Casimir bounds for a Heisenberg magnet on a graph of eight sites and nine bonds

Site i has spin sᵢ and spin vector Sᵢ (ħ = 1). Enclose the lowest eigenvalue E₀ of
  (a) H = 3S₁·S₂ + S₂·S₃ + 3S₂·S₄ + 3S₃·S₅ + 2S₄·S₅ + 3S₄·S₆ + 3S₅·S₇ + S₆·S₇ + 3S₇·S₈, with spin 2 on sites 1, 2, 3, 6, 7 and 8; 1 on sites 4 and 5
  (b) H = S₁·S₂ + S₂·S₃ + 3S₂·S₄ − S₃·S₅ − S₄·S₅ − S₄·S₆ + 3S₅·S₇ + S₆·S₇ + S₇·S₈, with all spins 1

Bounds are rounded outwards (lower ones down, upper ones up). Percentages come from the rounded numbers as printed.

(a) Giving each term its own lowest eigenvalue, E₀ ≥ −88. Larger blocks can do better, and the addition of angular momenta solves some of them.

If the spins of two groups of sites add up to p ≥ q, the scalar product of their spin vectors is at least −q(p + 1). Allowing stars (a site with some of its neighbours), write H as the sum of the left sides in
  S₃·S₅ ≥ −1·3 = −3
  3S₄·S₆ ≥ −3·1·3 = −9
  2S₇·S₈ ≥ −2·2·3 = −12
  2S₂·(S₁ + S₄) ≥ −2·2·4 = −16
  S₂·(S₁ + S₃ + S₄) ≥ −2·6 = −12
  2S₅·(S₃ + S₄ + S₇) ≥ −2·1·6 = −12
  S₇·(S₅ + S₆ + S₈) ≥ −12
The shared terms add up: 1 + 2 = 3 for S₃·S₅; 2 + 1 = 3 for S₇·S₈, S₁·S₂, S₂·S₄, S₅·S₇. So E₀ ≥ −76. Allowing bipartite blocks (two groups with every bond between them) gains nothing.

For an upper bound, take the state with
  S₁ + S₃ + S₄ (spin 5) and S₂ coupled to spin 3 up, with scalar product −12 and ⟨S₁ᶻ⟩ = ⟨S₃ᶻ⟩ = 9/5, ⟨S₂ᶻ⟩ = −3/2, ⟨S₄ᶻ⟩ = 9/10
  S₇ and S₅ + S₆ + S₈ (spin 5) coupled to spin 3 down, with scalar product −12 and ⟨S₅ᶻ⟩ = −9/10, ⟨S₆ᶻ⟩ = ⟨S₈ᶻ⟩ = −9/5, ⟨S₇ᶻ⟩ = 3/2
In a group of sites at its largest spin p, Sᵢ acts as sᵢ/p times the group's spin, and an inner bond gives sᵢsⱼ. The moments follow from a rule: if spins p and q are coupled to total spin S with Sᶻ = S, the first has the mean z component [S(S+1) + p(p+1) − q(q+1)]/(2S + 2). A bond between separate factors of the state gives ⟨Sᵢᶻ⟩⟨Sⱼᶻ⟩. This gives ⟨H⟩ = 3·(−24/5) − 24/5 + 3·(−12/5) + 3·(9/5)·(−9/10) + 2·(9/10)·(−9/10) + 3·(9/10)·(−9/5) + 3·(−12/5) − 24/5 + 3·(−24/5) = −64.14.

Hence −76 ≤ E₀ ≤ −64.14, a gap of 18% of the trial energy's depth below the spectrum's mean (at 0).

(b) Term by term, E₀ ≥ −23.

Allowing stars, write H as the sum of the left sides in
  −S₃·S₅ ≥ −1
  −S₄·S₅ ≥ −1
  −S₄·S₆ ≥ −1
  2S₂·S₄ ≥ −2·1·2 = −4
  2S₅·S₇ ≥ −4
  S₂·(S₁ + S₃ + S₄) ≥ −1·4 = −4
  S₇·(S₅ + S₆ + S₈) ≥ −4
Here 2 + 1 = 3 for S₂·S₄, S₅·S₇. So E₀ ≥ −19. Allowing bipartite blocks gains nothing.

For an upper bound, take the state with
  S₁ + S₃ + S₄ (spin 3) and S₂ coupled to spin 2 up, with scalar product −4 and ⟨S₁ᶻ⟩ = ⟨S₃ᶻ⟩ = ⟨S₄ᶻ⟩ = 8/9, ⟨S₂ᶻ⟩ = −2/3
  S₅ + S₆ + S₈ (spin 3) and S₇ coupled to spin 2 up, with scalar product −4 and ⟨S₅ᶻ⟩ = ⟨S₆ᶻ⟩ = ⟨S₈ᶻ⟩ = 8/9, ⟨S₇ᶻ⟩ = −2/3
This gives ⟨H⟩ = −4/3 − 4/3 + 3·(−4/3) − (8/9)·(8/9) − (8/9)·(8/9) − (8/9)·(8/9) + 3·(−4/3) − 4/3 − 4/3 = −424/27 ≤ −15.7037.

Hence −19 ≤ E₀ ≤ −15.7037, a gap of 21% of the trial energy's depth below the spectrum's mean (at 0). Numerically (uncertified) E₀ ≈ −16.4647, so the lower bound has 77% of the slack.